Density-matrix bounds for silacyclopropenylidene (C₂H₂Si) as the orbital space grows

The model geometry is planar C2v, with these bond lengths in Å: C1–C2 1.35; each Si–C 1.83; C1–H1, C2–H2 1.09. Angle: H1–C1–C2 136°. H(M) is the Coulomb Hamiltonian of 10 electrons in the 5 highest filled orbitals of restricted Hartree–Fock/cc-pVDZ and the first M − 5 of their MP2 natural virtual orbitals, with 9 inner orbitals (5 a₁, 1 b₁, 3 b₂) kept full. This finite model is defined by its integrals in double precision, and its lower bounds say nothing about the continuum.

Orbitals (C2v labels; main atomic weights; outer means beyond the valence shells):
1 (a₁): σ(Si–C, C–H); C 2p 58%, H 1s 27%
2 (a₁): σ(C1–C2); C 2p 59%, Si 3s 32%
3 (b₁): π(C–C, Si–C); C 2p 84%, Si 3p 15%
4 (b₂): σ(Si–C, C–H); C 2p 49%, Si 3p 33%
5 (a₁): nonbonding; Si 3p 40%, Si 3s 33%
6 (b₂): mixed; Si 3p 58%, C 2p 39%
7 (a₂): π*(C1–C2); C 2p 98%
8 (b₁): π*(Si–C); Si 3p 82%, C 2p 14%
9 (a₁): σ*(Si–C); Si 3p 44%, C 2p 17%, non-valence 14%
10 (a₁): partly outer
11 (b₂): σ*(C1–C2); C 2p 59%, C 2s 22%, non-valence 12%

E(M) is its lowest singlet eigenvalue, in millihartree (mEh) from the Hartree–Fock determinant Φ, at −365.7498 hartree. How tight are the lower bounds at M = 6, 7, 8, 9 and 11, and does a bound for one space hold in the next?

Energy bounds are rounded outwards (lower ones down, upper ones up), and the tabulated MP2, CCSD and CCSD(T) energies towards E. The gaps and percentages that follow come from the printed numbers, and are rounded up where marked ≤.

⟨H⟩ is linear in the one- and two-electron density matrices (the moments), so its minimum under conditions that every state obeys is a lower bound, here certified in interval arithmetic. The minimizing moments are called the optimum. With annihilators a, occupations n = a†a and their total N, ⟨B†B⟩ ≥ 0 for any linear combination B of monomials aa (D), a†a† (Q) or a†a (G). For aaa (T1) or a†aa (T2), the three-electron terms cancel in ⟨B†B + BB†⟩ ≥ 0. The moments are spin-invariant, and obey the sum rules ⟨X(N − 10)⟩ = ⟨XS_z⟩ = 0 for X = 1 or a†a.

The MP2 occupations of orbitals 6 to 11 are 0.035, 0.034, 0.028, 0.018, 0.013, 0.013. Full CI gives the trial states Ψ, which are numerically exact.
M | determinants | totally symmetric singlet functions | distinct moments | E ≤
6 | C(6,5)² = 36 | 10 | 135 | −10.1135
7 | C(7,5)² = 441 | 59 | 203 | −37.7924
8 | C(8,5)² = 3,136 | 318 | 319 | −55.057
9 | C(9,5)² = 15,876 | 1,380 | 498 | −74.360
11 | C(11,5)² = 213,444 | 15,492 | 1,075 | −104.007

Lower bounds, each with its gap over the correlation energy −E(M) and its seconds:
M | DQ | DQG | DQG+T1 | DQG+T1+T2
6 | −10.1136 (≤ 0.00099%, 0.03) | −10.1136 (≤ 0.00099%, 0.06) | −10.1136 (≤ 0.00099%, 0.1) | −10.1136 (≤ 0.00099%, 0.4)
7 | −106.5 (182%, 0.06) | −39.319 (4.0%, 0.1) | −38.782 (2.6%, 0.2) | −37.8374 (0.12%, 1)
8 | −284 (416%, 0.05) | −68.77 (25%, 0.1) | −59.55 (8.2%, 0.2) | −55.476 (0.76%, 1.5)
9 | −671 (802%, 0.1) | −97.4 (31%, 0.2) | −81.70 (9.9%, 0.6) | −75.125 (1.0%, 3.7)
11 | −1221 (1074%, 0.5) | −137.1 (32%, 0.7) | −118.22 (14%, 2.9) | −105.034 (0.99%, 39)
At M = 6 there are only two holes, for which Q is exact.

At M = 7 (moments are uncertified), the DQG optimum violates T1, for example on orbitals 2 [σ(C1–C2)], 4 [σ(Si–C, C–H)], 5 [nonbonding] and 6 [mixed]. Take B₁ = a₅↑a₂↓a₂↑, B₂ = a₅↑a₄↓a₄↑ and B₃ = a₆↓a₆↑a₅↑ (braces are anticommutators).
rounded mean of | Ψ | DQG
{B₁†, B₁} = n₂↑n₂↓n₅↑ + (1−n₂↑)(1−n₂↓)(1−n₅↑) = 1 − n₂↑ − n₂↓ − n₅↑ + n₂↑n₂↓ + n₂↑n₅↑ + n₂↓n₅↑ | 0.9900 | 0.9888
{B₂†, B₂} = n₄↑n₄↓n₅↑ + (1−n₄↑)(1−n₄↓)(1−n₅↑) | 0.9862 | 0.9865
{B₃†, B₃} = n₅↑n₆↑n₆↓ + (1−n₅↑)(1−n₆↑)(1−n₆↓) | 0.0066 | 0.0058
{B₁†, B₂} = [n₅↑ + (1−n₅↑)]a†₂↑a†₂↓a₄↓a₄↑ = a†₂↑a†₂↓a₄↓a₄↑ | 0.0018 | 0.0024
{B₁†, B₃} = [n₅↑ + (1−n₅↑)]a†₂↑a†₂↓a₆↓a₆↑ = a†₂↑a†₂↓a₆↓a₆↑ | −0.0213 | −0.0270
{B₂†, B₃} = [n₅↑ + (1−n₅↑)]a†₄↑a†₄↓a₆↓a₆↑ = a†₄↑a†₄↓a₆↓a₆↑ | −0.0732 | −0.0757
For B = B₁ + 2B₂ + 24B₃, the last column gives ⟨B†B + BB†⟩ = 0.9888 + 4×0.9865 + 576×0.0058 + 4×0.0024 − 48×0.0270 − 96×0.0757 = −0.2780, against 0.6940 in Ψ. Alone, this 3×3 block gives E ≥ −39.294, closing 1.6% of the gap.

At M = 7, the DQG optimum violates T2, for example on orbitals 3 [π(C–C, Si–C)], 6 [mixed] and 7 [π*(C1–C2)]. Take B₁ = a†₆↓a₇↑a₃↓ and B₂ = a†₆↑a₇↑a₃↑.
rounded mean of | Ψ | DQG
{B₁†, B₁} = n₃↓(1−n₆↓)n₇↑ + (1−n₃↓)n₆↓(1−n₇↑) = n₆↓ − n₃↓n₆↓ + n₃↓n₇↑ − n₆↓n₇↑ | 0.0048 | 0.0024
{B₂†, B₂} = n₃↑(1−n₆↑)n₇↑ + (1−n₃↑)n₆↑(1−n₇↑) | 0.0013 | 0.0004
{B₁†, B₂} = −[n₇↑ + (1−n₇↑)]a†₃↓a†₆↑a₆↓a₃↑ = −a†₃↓a†₆↑a₆↓a₃↑ | −0.0010 | −0.0019
In the last column the cross term's size exceeds the Cauchy–Schwarz limit √(0.0024×0.0004) = 0.0010. For B = B₁ + B₂, ⟨B†B + BB†⟩ = 0.0024 + 0.0004 − 2×0.0019 = −0.0010, against 0.0041 in Ψ. Alone, this 2×2 block gives E ≥ −39.295, closing 1.6% of the gap.

At M = 8, the DQG optimum violates T1, for example on orbitals 3 [π(C–C, Si–C)], 5 [nonbonding], 7 [π*(C1–C2)] and 8 [π*(Si–C)]. Take B₁ = a₈↑a₇↓a₇↑, B₂ = a₈↑a₃↓a₃↑ and B₃ = a₈↑a₅↓a₅↑.
rounded mean of | Ψ | DQG
{B₁†, B₁} = n₇↑n₇↓n₈↑ + (1−n₇↑)(1−n₇↓)(1−n₈↑) = 1 − n₇↑ − n₇↓ − n₈↑ + n₇↑n₇↓ + n₇↑n₈↑ + n₇↓n₈↑ | 0.953 | 0.959
{B₂†, B₂} = n₃↑n₃↓n₈↑ + (1−n₃↑)(1−n₃↓)(1−n₈↑) | 0.029 | 0.020
{B₃†, B₃} = n₅↑n₅↓n₈↑ + (1−n₅↑)(1−n₅↓)(1−n₈↑) | 0.010 | 0.004
{B₁†, B₂} = [n₈↑ + (1−n₈↑)]a†₇↑a†₇↓a₃↓a₃↑ = a†₇↑a†₇↓a₃↓a₃↑ | −0.130 | −0.145
{B₁†, B₃} = [n₈↑ + (1−n₈↑)]a†₇↑a†₇↓a₅↓a₅↑ = a†₇↑a†₇↓a₅↓a₅↑ | −0.009 | 0.007
{B₂†, B₃} = [n₈↑ + (1−n₈↑)]a†₃↑a†₃↓a₅↓a₅↑ = a†₃↑a†₃↓a₅↓a₅↑ | 0.005 | 0.007
For B = B₁ + 5B₂ − 4B₃, the last column gives ⟨B†B + BB†⟩ = 0.959 + 25×0.020 + 16×0.004 − 10×0.145 − 8×0.007 − 40×0.007 = −0.263, against 0.410 in Ψ. Alone, this 3×3 block gives E ≥ −68.50, closing 2.0% of the gap.

At M = 8, the DQG optimum violates T2, for example on orbitals 3 [π(C–C, Si–C)], 4 [σ(Si–C, C–H)], 6 [mixed], 7 [π*(C1–C2)] and 8 [π*(Si–C)]. Take B₁ = a†₄↓a₈↑a₇↑ and B₂ = a†₆↓a₇↑a₃↑.
rounded mean of | Ψ | DQG
{B₁†, B₁} = (1−n₄↓)n₇↑n₈↑ + n₄↓(1−n₇↑)(1−n₈↑) = n₄↓ − n₄↓n₇↑ − n₄↓n₈↑ + n₇↑n₈↑ | 0.9517 | 0.9533
{B₂†, B₂} = n₃↑(1−n₆↓)n₇↑ + (1−n₃↑)n₆↓(1−n₇↑) | 0.0037 | 0.0002
{B₁†, B₂} = −[n₇↑ + (1−n₇↑)]a†₆↓a†₈↑a₄↓a₃↑ = −a†₆↓a†₈↑a₄↓a₃↑ | −0.0425 | −0.0607
In the last column the cross term's size exceeds the Cauchy–Schwarz limit √(0.9533×0.0002) = 0.0138. For B = B₁ + 10B₂, ⟨B†B + BB†⟩ = 0.9533 + 100×0.0002 − 20×0.0607 = −0.2407, against 0.4717 in Ψ. Alone, this 2×2 block gives E ≥ −68.52, closing 1.8% of the gap.

The best bounds enclose the fall in E at each step. The last two columns name the first trial state that lies below the smaller space's lower bound.
step | at least | at most | undercuts DQG | undercuts DQ
6 → 7 | −10.1136 − (−37.7924) = 27.6788 | −10.1135 − (−37.8374) = 27.7239 | M = 7 | M = 7
7 → 8 | −37.8374 − (−55.057) = 17.2196 | −37.7924 − (−55.476) = 17.6836 | M = 8 | none here
8 → 9 | −55.476 − (−74.360) = 18.884 | −55.057 − (−75.125) = 20.068 | M = 9 | none here
9 → 11 | −75.125 − (−104.007) = 28.882 | −74.360 − (−105.034) = 30.674 | M = 11 | none here
So a bound does not carry over: the best one for M = 6, 7, 8 or 9 is provably false in the next space.

Floating-point approximations, and the side of E(M) on which the bounds put them:
M | MP2 | CCSD | CCSD(T)
6 | −7.2 above | −10.1135 undecided | −10.1135 undecided
7 | −27.1 above | −37.47 above | −37.686 above
8 | −39.7 above | −53.92 above | −54.69 above
9 | −56.1 above | −72.2 above | −73.86 above
11 | −87.7 above | −101.1 above | −103.36 above
With all 42 virtual orbitals, MP2 gives −212.7.